The hyperfine ground state of a donor with 97 nuclei

A spin 1/2, S₁, has H = Σ A S₁·I (model values, MHz) with 1 × ⁷⁵As (I = 3/2, A = 40), 4 × ²⁹Si (I = 1/2, A = 30), 4 × ²⁹Si (I = 1/2, A = 15), 4 × ²⁹Si (I = 1/2, A = 12), 12 × ²⁹Si (I = 1/2, A = 5), 24 × ²⁹Si (I = 1/2, A = 4), 24 × ²⁹Si (I = 1/2, A = 3) and 24 × ²⁹Si (I = 1/2, A = 1). Bound the lowest energy E₀.

Bounds are rounded outwards (lower ones down, upper ones up), term by term in the sums for δ. Errors come from the printed bounds.

E₀ is at least the sum of the minima of H's parts, and for spins a ≤ b a dot product lies between −a(b+1) and ab. Nucleus by nucleus, E₀ ≥ −40×(1/2)×(3/2 + 1) − 4×30×(1/2)×(1/2 + 1) − 4×15×(1/2)×(1/2 + 1) − 4×12×(1/2)×(1/2 + 1) − 12×5×(1/2)×(1/2 + 1) − 24×4×(1/2)×(1/2 + 1) − 24×3×(1/2)×(1/2 + 1) − 24×1×(1/2)×(1/2 + 1) = −410.

Call the groups' total spins S₂ to S₉. A star of bonds has no sign problem, so by Perron–Frobenius the ground state has each at its largest size, K = 3/2 for S₂, 4×1/2 = 2 for S₃, 4×1/2 = 2 for S₄, 4×1/2 = 2 for S₅, 12×1/2 = 6 for S₆, 24×1/2 = 12 for S₇, 24×1/2 = 12 for S₈ and 24×1/2 = 12 for S₉. Lieb–Mattis gives its total spin, S = |3/2 + 2 + 2 + 2 + 6 + 12 + 12 + 12 − 1/2| = 49. The collinear state gives E₀ ≤ −(1/2)×(40×3/2 + 30×2 + 15×2 + 12×2 + 5×6 + 4×12 + 3×12 + 1×12) = −150, and group by group E₀ ≥ −40×(1/2)×(3/2 + 1) − 30×(1/2)×(2 + 1) − 15×(1/2)×(2 + 1) − 12×(1/2)×(2 + 1) − 5×(1/2)×(6 + 1) − 4×(1/2)×(12 + 1) − 3×(1/2)×(12 + 1) − 1×(1/2)×(12 + 1) = −205.

Slice the couplings into nested layers, each with one coupling to a sum of spins S(…):
  10 S₁·S₂ ≥ −10×(1/2)×(3/2 + 1) = −12.5
  15 S₁·S(2,3) ≥ −15×(1/2)×(7/2 + 1) = −33.75
  3 S₁·S(2,3,4) ≥ −3×(1/2)×(11/2 + 1) = −9.75
  7 S₁·S(2,3,4,5) ≥ −7×(1/2)×(15/2 + 1) = −29.75
  S₁·S(2…6) ≥ −1×(1/2)×(27/2 + 1) = −7.25
  S₁·S(2…7) ≥ −1×(1/2)×(51/2 + 1) = −13.25
  2 S₁·S(2…8) ≥ −2×(1/2)×(75/2 + 1) = −38.5
  S₁·S(2…9) ≥ −1×(1/2)×(99/2 + 1) = −25.25
So E₀ ≥ −170.

For spin 1/2 and A > 0 the ground state has every group up and the central spin down, mixed with single flip-flops. Its energy is −ΣAK/2 − δ, where the secular equation reads δ = Σ A²K/(2ΣAK + 2δ − A). Here 2ΣAK = 600 and A²K = 40²×3/2 = 2400, 30²×2 = 1800, 15²×2 = 450, 12²×2 = 288, 5²×6 = 150, 4²×12 = 192, 3²×12 = 108, 1²×12 = 12. The right side falls with δ, so upper and lower bounds alternate, starting from half the largest A:
  δ ≤ 20 gives δ ≥ 2400/600 + 1800/610 + 450/625 + 288/628 + 150/635 + 192/636 + 108/637 + 12/639 ≥ 4 + 2.95 + 0.72 + 0.458 + 0.236 + 0.301 + 0.169 + 0.018 = 8.852
  δ ≥ 8.852 gives δ ≤ 2400/577.704 + 1800/587.704 + 450/602.704 + 288/605.704 + 150/612.704 + 192/613.704 + 108/614.704 + 12/616.704 ≤ 4.155 + 3.063 + 0.747 + 0.476 + 0.245 + 0.313 + 0.176 + 0.02 = 9.195
  δ ≤ 9.195 gives δ ≥ 2400/578.39 + 1800/588.39 + 450/603.39 + 288/606.39 + 150/613.39 + 192/614.39 + 108/615.39 + 12/617.39 ≥ 4.1494 + 3.0591 + 0.7457 + 0.4749 + 0.2445 + 0.3125 + 0.1754 + 0.0194 = 9.1809
  δ ≥ 9.1809 gives δ ≤ 2400/578.3618 + 1800/588.3618 + 450/603.3618 + 288/606.3618 + 150/613.3618 + 192/614.3618 + 108/615.3618 + 12/617.3618 ≤ 4.1497 + 3.0594 + 0.7459 + 0.475 + 0.2446 + 0.3126 + 0.1756 + 0.0195 = 9.1823
So E₀ ≥ −(600/4 + 9.1823) = −159.1823, and E₀ ≤ −159.1809.

From above, couple spins of sizes a and b to c (a ⊗ b → c), step by step. In a coupled state Sᵢ acts as gᵢS(X) (projection theorem), with g = 1 at first. Joining X to Y adds the energy G times the product S(X)·S(Y), where G = Σ A gᵢgⱼ over the bonds between them:
  Align S(2…6) to 27/2: g = 1/9 for spin 3/2, 4/27 for spin 2 and 4/9 for spin 6.
  Align S(7,8,9) to 36: g = 1/3.
  S₁ with S(2…6), 1/2 ⊗ 27/2 → 13: product (182 − 0.75 − 195.75)/2 = −7.25, G = 40×(1/9) + 30×(4/27) + 15×(4/27) + 12×(4/27) + 5×(4/9) = 136/9, energy −986/9; g scales by (0.75 − 7.25)/182 = −1/28 and 29/28.
  S(1…6) with S(7,8,9), 13 ⊗ 36 → 49: product (2450 − 182 − 1332)/2 = 468, G = 4×(−1/28)×(1/3) + 3×(−1/28)×(1/3) + 1×(−1/28)×(1/3) = −2/21, energy −312/7.
So E₀ ≤ −986/9 − 312/7 = −9710/63, with S = 49.

Diagonalizing 9 states certifies −159.1818 ≤ E₀ ≤ −159.1817 MHz. Measured from the upper end, and relative to the 9.1817 that it gains below the collinear state, the errors are 2732% for nuclei, 499% for groups, 118% for layers, <0.01% for δ's lower bound on E₀ and 55% for the coupled state. At total Sᶻ = 49, ⟨Sᶻ⟩ ≈ −0.470 for S₁, 1.486 for S₂, 1.990 for S₃, 1.998 for S₄, 1.998 for S₅, 5.999 for S₆, 11.999 for S₇, 11.999 for S₈ and 12.000 for S₉, which add up to it apart from rounding.